A two-dimensional exciton moving across a magnetic field

An electron and a hole with mass ratio m_h/m_e = 1 have pseudomomentum K = 0.25 across a field B = 0.5, which puts their guiding centres K/B = 0.5 apart. In units with reduced mass and Coulomb coupling 1, their relative motion has H = ½p² + 0.03125(x − 0.5)² + 0.03125y² − 1/r. Enclose E, the lowest level with even parity under y → −y, in the 2D continuum.

Bounds, including intermediate ones, are rounded outwards (lower ones down, upper ones up), and each ε up to which W ≥ 0 is proved is rounded down. Gaps and percentages come from the printed numbers.

Expanded, H = H₀ − 1/r with H₀ = ½p² + 0.03125r² − 0.03125x + 0.0078125. Its normal modes have Ω = 0.25 along x; Ω = 0.25 along y. So its spectrum in the sector starts at E₀ = 0.25.

Dropping the harmonic terms leaves the Coulomb level n = 1/2, so E ≥ −2. Giving 0.498p² to the attraction puts its level n = 1/2 at −2/0.996. Then H₀ − 0.498p² starts at 0.25·√0.004 ≥ 0.015. Together, E ≥ −1.994. From above, the trial function e^(−λr) with n, abs(m) = 1/2, 0 has ⟨H⟩ = 0.5λ² − 2λ + 0.0078125 + (3/64)/λ², and λ = 2 gives E ≤ −1.980.

To prove E ≥ ε, show that H − ε has no negative eigenvalue. For a share t of the kinetic energy, write H − ε = [t(p² + λ²)/2 − 1/r] + W. The bracket is diagonal in the Sturmians, which are Coulomb functions with the common exponent λ and ⟨1/r⟩ = 1. Its entries are tλn − 1, with n = radial nodes + |m| + ½, so only the first few are negative. If W ≥ 0, then W ≥ WP(PWP)⁻¹PW for any projector P (Aronszajn), and with P on a few Sturmians that leaves a finite matrix. For one function φ, with w = ⟨s, Wφ⟩ on each Sturmian s, the determinant changes sign, so that one negative eigenvalue is lifted, if ⟨φ, Wφ⟩ + Σw²/(tλn − 1) < 0. Sturmians left out of a table have w = 0.

Take t = 0.997, λ = 2 and ε = −1.981. Then H₀ − 0.4985p² starts at 0.25·√0.003 ≥ 0.013693. That is at least ε + tλ²/2 = 0.013, so W ≥ 0. For the single Sturmian φ with n, abs(m) = 1/2, 0,
  Wφ = [0.003/r − 0.0111875 + 0.03125r² − 0.03125x]φ.
The table has each operator's element between s and φ at λ = 1. By scaling, w is their sum with the weights −0.0111875/2 ≈ −0.0055938, 0.03125/2³ ≈ 0.0039063 and −0.03125/2² = −0.0078125, plus 0.003 for s = φ.
s (n, abs(m)) | overlap | r² | x | w | tλn − 1 | w²/(tλn − 1)
1/2, 0 | 1/2 | 3/4 | 0 | 0.003133 | −0.003 | −0.003272
3/2, 0 | −1/2 | −9/4 | 0 | −0.005992 | 1.991 | 1.8e-5
3/2, 1 | 0 | 0 | 3/4 | −0.005859 | 1.991 | 1.7e-5
5/2, 0 | 0 | 9/4 | 0 | 0.008789 | 3.985 | 1.9e-5
5/2, 1 | 0 | 0 | −√3/4 | 0.003383 | 3.985 | 2.9e-6
7/2, 0 | 0 | −3/4 | 0 | −0.002930 | 5.979 | 1.4e-6
The last column and ⟨φ, Wφ⟩ = 0.003133 add up to −8.1e-5 < 0. That lifts the bracket's only negative entry, so E ≥ −1.981.

Now P takes all Sturmians with n ≤ N. The upper bound is Rayleigh–Ritz's in the same shells, with its own λ, and both are checked in interval arithmetic.
N | functions | λ | t | lower | upper | gap/binding | seconds, given λ
1/2 | 1 | 2 | 0.997 | −1.980699 | −1.98046 | 1.1e-4 | 0.01
3/2 | 3 | 1.8 | 0.99997 | −1.9806899 | −1.980667 | 1.0e-5 | 0.01
5/2 | 6 | 2 | 0.997 | −1.9806885 | −1.9806865 | 9.0e-7 | 0.01
The binding energy obeys 2.2306865 ≤ E₀ − E ≤ 2.2306885, and relative gaps use its lower end. The earlier lower bounds fall short of the best upper one by 0.87% (free atom), 0.60% (shared kinetic energy) and 0.014% (one-function projection).

At N = 3/2 and λ = 1.8, a small t leaves more Sturmians with tλn < 1, and a large t makes W ≥ 0 fail sooner:
t | 1/(tλ) | W ≥ 0 is proved up to ε = | lower
0.1 | 5.56 | 0.075 | none found
0.2 | 2.78 | −0.101 | none found
0.5 | 1.11 | −0.634 | −1.980734
0.99997 | 0.556 | −1.619 | −1.9806899
0.99998 | 0.556 | −1.619 | −1.9806899

The best Ritz function's moments (uncertified), with the first trial's in brackets, are ⟨1/r⟩ ≈ 4.02 (4.00), ⟨x²⟩ ≈ 0.183 (0.188), ⟨y²⟩ ≈ 0.183 (0.188) and ⟨x⟩ ≈ 0.00482 (0). The weights of abs(m) = 0 and 1 are 0.999966 and 3.4e-5.

Varying K/B, which leaves E₀ the same:
K/B | binding at least | at most
0.05 | 2.2383 | 2.2384
0.3 | 2.2356 | 2.2357
0.5 | 2.2306 | 2.2307
0.65 | 2.2253 | 2.2254

The sector's lowest level of H + gx is concave in g, and its slope is the mean ⟨x⟩. So the chords between lower bounds at ±g and E ≤ −1.9806865 enclose that mean.
g | lower at g | lower at −g | mean ≥ | ≤
0.009 | −1.9806512 | −1.9807383 | 0.0039 | 0.0058
0.0009 | −1.9806842 | −1.9806929 | 0.0025 | 0.0072
0.00009 | −1.9806880 | −1.9806889 | −0.017 | 0.027
The exciton's velocity is dE/dK = 0.125·(0.5 − ⟨x⟩), so 0.06177 ≤ dE/dK ≤ 0.06202, against 0.0625 without the field.